A lower bound from overlapping impurity models for a 14-site piece of the square lattice in the attractive Hubbard model

The sites, with one orbital each, lie on a square grid:

 1   2
 3   4   5   6   7
 8   9  10  11  12
            13  14

The 19 nearest-neighbour bonds are 1–2, 3–4–5–6–7, 8–9–10–11–12, 13–14, 1–3, 2–4, 3–8, 4–9, 5–10, 6–11, 7–12, 11–13 and 12–14. The Hamiltonian is H = −t Σ hᵢⱼ + U Σ nᵢ↑nᵢ↓, where hᵢⱼ = Σσ (c†ᵢσ cⱼσ + h.c.) hops along a bond. Here t = 1 and U = −2, so energies are in units of t.

We bound E₀, the lowest energy of this finite lattice model with 13 electrons, by writing H as small impurity models plus free electrons.

Bounds are rounded outwards (lower ones down, upper ones up, after a tiny safety margin that can shift even round values). Gaps and their percentages come from the printed numbers.

The one-electron levels are ±2.924, ±2.422, ±1.497, ±1.179, ±0.840, ±0.448 and ±0.213, so 13 free electrons leave an open shell, with one in the orbital at −0.213. The best determinant found gives −24.877 and a matrix-product state of bond dimension 320 gives E₀ ≤ −25.734. The difference, 0.857, serves as the correlation energy.

Let P be the spin-summed density matrix of free electrons at a temperature τ. For τ = 0.5, the best of seven tried for single sites, the chemical potential is −0.18 and the occupations, each rounded from its full value, are 1.99, 1.98, 1.87, 1.76, 1.58, 1.27, 1.04, 0.63, 0.45, 0.23, 0.12, 0.07, 0.01 and under 0.01. In P, site i is tied to just one other orbital, its bath fᵢ ∝ Σ Pᵢⱼcⱼ over j ≠ i. Since −2n↑n↓ = −(n − 1)² − (n − 1), we take from H, for each site, the two-orbital piece −(nᵢ − 1)² − vΣσ(c†ᵢσfᵢσ + h.c.) + a(nᵢ − 1) + b(Σσ f†ᵢσfᵢσ − 1), with fᵢ normalized. What remains has no interaction, and the lowest energies of all the parts add up to a lower bound, although the fᵢ overlap. A piece's lowest energy is taken over all electron numbers. Below, fᵢ is row i of 100P, rounded and without its smallest entries, for the first of the equivalent sites; v, a and b are tuned; and the slack is the piece's mean in the symmetry-averaged trial state less its bound.

sites | fᵢ ∝ | v | a | b | energy ≥ | slack
1, 14 | 54c₂ + 47c₃ − 16c₉ − 9c₅ + 6c₁₁ + 5c₄ − 3c₁₀ | 0.38 | 0.14 | 0.13 | −1.4100 | 0.115
2, 13 | 54c₁ + 45c₄ − 20c₈ − 7c₁₀ + 5c₃ − 4c₆ | 0.37 | 0.21 | 0.19 | −1.4001 | 0.116
3, 12 | 51c₈ + 47c₁ + 31c₄ − 13c₁₀ + 5c₂ + 4c₉ | 0.37 | 0.16 | 0.15 | −1.3933 | 0.128
4, 11 | 45c₂ + 43c₅ + 35c₉ + 31c₃ − 13c₁₁ + 6c₁₄ + 5c₁ + 3c₈ + 3c₁₀ | 0.43 | 0.15 | 0.12 | −1.4962 | 0.133
5, 10 | 46c₆ + 43c₄ + 39c₁₀ − 16c₈ − 13c₁₂ − 9c₁ − 7c₁₃ + 3c₉ + 3c₁₁ − 3c₁₄ | 0.38 | 0.21 | 0.19 | −1.4105 | 0.134
6, 9 | 50c₇ + 46c₅ + 35c₁₁ − 16c₁₄ − 14c₉ − 4c₂ + 4c₁₂ + 3c₁₀ | 0.46 | 0.24 | 0.21 | −1.5484 | 0.122
7, 8 | 51c₁₂ + 50c₆ − 20c₁₃ − 16c₁₀ + 4c₈ + 3c₁₁ | 0.47 | 0.18 | 0.15 | −1.5659 | 0.079

The 14 pieces add up to at least −20.4488. H's one-body matrix less theirs has eigenvalues e = −2.293, −1.770, −0.987, −0.678, −0.420, −0.282, −0.281, −0.278 (twice), −0.247, −0.128, 0.231, 1.049 and 1.503, and the remainder is Σ e(n − 1) over those orbitals, plus (U/2)(13 − 14) = 1. With 13 electrons Σ e(n − 1) is at least −8.282, so E₀ ≥ 1 − 8.282 − 20.4488 = −27.7308. The 14 pieces' slacks add up to 1.654, which is 83% of the 1.9968 between this and the upper bound.

With P unrounded, τ sets how far the baths reach. A piece can also be a bond with its baths (orthogonalized to it and each other), any one-body terms and tuned shares of U. Each bound is found and verified in about 0.2 s for sites and 1.1 s for bonds, and gaps are shares of the correlation energy.

τ | neighbours' share of Σ Pᵢⱼ², i ≠ j | E₀ ≥ from 14 sites | gap | E₀ ≥ from 19 bonds | gap
0.1 | 79% | −28.257 | 294% | −27.202 | 171%
0.2 | 83% | −27.964 | 260% | −27.069 | 156%
0.3 | 87% | −27.777 | 238% | −26.962 | 143%
0.5 | 92% | −27.702 | 230% | −26.875 | 133%
0.7 | 96% | −27.841 | 246% | −26.864 | 132%
1 | 98% | −28.124 | 279% | −26.902 | 136%
2 | 99.7% | −28.479 | 320% | −27.039 | 152%

Without baths, the bounds and gaps are −31.835 (712%) for sites, −30.449 (550%) for bonds, −29.115 (395%) for triples and −27.924 (256%) for connected sets of four. At best, −26.864 ≤ E₀ ≤ −25.734. At other U, the best of those temperatures give:

U | best determinant | E₀ ≤ | τ | E₀ ≥ from sites | gap | τ | E₀ ≥ from bonds | gap
−0.5 | −20.334 | −20.389 | 0.1 | −20.792 | 733% | 0.1 | −20.623 | 425%
−1 | −21.838 | −22.058 | 0.2 | −22.985 | 421% | 0.2 | −22.608 | 250%
−4 | −32.751 | −34.382 | 1 | −37.976 | 220% | 1 | −36.328 | 119%
−8 | −53.570 | −55.121 | 2 | −60.217 | 329% | 2 | −58.381 | 210%